Bounds without integrals for a particle on the 4-sphere

(a) A particle on the unit 4-sphere has H = −∇² + V with V = cos²θ − 2 cos⁴θ (ħ²/2m = 1), where θ is the angle from a pole. E₀ is its lowest energy. Enclose E₀ between the extremes of local energies.
(b) As in (a), with V = 6 cos²θ − 2 cos⁴θ.
(c) As in (a), with V = 10 cos²θ − 2 cos⁴θ.

Bounds are rounded outwards (lower ones down, upper ones up). Gaps and percentages come from the rounded numbers as printed.

(a) The ground state has no node, so work among functions of θ alone. Here ∇²ψ = ψ″ + 3ψ′ cot θ, with weight sin³θ. With c = cos θ ∈ [−1, 1], V = c² − 2c⁴.

The positive function φ = exp(−∫W dθ) has the local energy U = Hφ/φ = V + div W − W², where div W = W′ + 3W cot θ. Barta's inequality gives E₀ ≥ inf U. If φ has finite energy, its energy is an average of U, so E₀ ≤ sup U too.

With W = ac³ sin θ, U = a²c⁸ − a²c⁶ + (7a − 2)c⁴ + (1 − 3a)c², and inf U is largest near a = 0.250. For W = (c³/4) sin θ,
  div W = 7c⁴/4 − 3c²/4 and W² = c⁶/16 − c⁸/16
  U = c⁸/16 − c⁶/16 − c⁴/4 + c²/4
  U = c²(1 − c²)[(1 − c²)(c²/16 + 1/16) + 3/16] ≥ 0
so E₀ ≥ 0.

The same form can make sup U small instead. For W = (c³/4) sin θ,
  div W = 7c⁴/4 − 3c²/4 and W² = c⁶/16 − c⁸/16
  U = c⁸/16 − c⁶/16 − c⁴/4 + c²/4
  1/16 − U = −c⁸/16 + c⁶/16 + c⁴/4 − c²/4 + 1/16 = (1/4)(c² − 1/2)² + (1/16)c⁶(1 − c²) ≥ 0
so E₀ ≤ 1/16 < 0.063. Here φ is smooth and bounded.

So 0.000 ≤ E₀ ≤ 0.063, a gap of 6.1% of the zero-point energy (1.03). Numerically (uncertified) E₀ ≈ 0.0277. On the same scale the lower bound misses it by 2.7%, and the upper by 3.4%.

(b) With c = cos θ ∈ [−1, 1], V = 6c² − 2c⁴.

With W = ac sin θ, U = (a² − 2)c⁴ + (−a² + 5a + 6)c² − a, and inf U is largest near a = −0.800. For W = −(4c/5) sin θ,
  div W = 4/5 − 4c² and W² = 16c²/25 − 16c⁴/25
  U = −34c⁴/25 + 34c²/25 + 4/5
  U − 4/5 = 34c²/25 − 34c⁴/25 = (34/25)c²(1 − c²) ≥ 0
so E₀ ≥ 4/5 = 0.8.

The same form can make sup U small instead. For W = −(15c/16) sin θ,
  div W = 15/16 − 75c²/16 and W² = 225c²/256 − 225c⁴/256
  U = −287c⁴/256 + 111c²/256 + 15/16
  2511/2560 − U = 287c⁴/256 − 111c²/256 + 111/2560 = (555/512)(c² − 1/5)² + 19c⁴/512 ≥ 0
so E₀ ≤ 2511/2560 < 0.981. Here φ is smooth and bounded.

So 0.800 ≤ E₀ ≤ 0.981, a gap of 19% of the zero-point energy. Numerically (uncertified) E₀ ≈ 0.9386. On the same scale the lower bound misses it by 15%, and the upper by 4.5%.

(c) With c = cos θ ∈ [−1, 1], V = 10c² − 2c⁴.

With W = ac sin θ, U = (a² − 2)c⁴ + (−a² + 5a + 10)c² − a, and inf U is largest near a = −1.54. For W = −(31c/20) sin θ,
  div W = 31/20 − 31c²/4 and W² = 961c²/400 − 961c⁴/400
  U = 161c⁴/400 − 61c²/400 + 31/20
  U − 307/200 = 161c⁴/400 − 61c²/400 + 3/200 = (161/400)(c² − 61/322)² + 143/257600 ≥ 0
so E₀ ≥ 307/200 = 1.535.

The same form can make sup U small instead. For W = −(8c/5) sin θ,
  div W = 8/5 − 8c² and W² = 64c²/25 − 64c⁴/25
  U = 14c⁴/25 − 14c²/25 + 8/5
  8/5 − U = 14c²/25 − 14c⁴/25 = (14/25)c²(1 − c²) ≥ 0
so E₀ ≤ 8/5 = 1.6. Here φ is smooth and bounded.

So 1.535 ≤ E₀ ≤ 1.600, a gap of 4.2% of the zero-point energy. Numerically (uncertified) E₀ ≈ 1.5483. On the same scale the lower bound misses it by 0.86%, and the upper by 3.3%.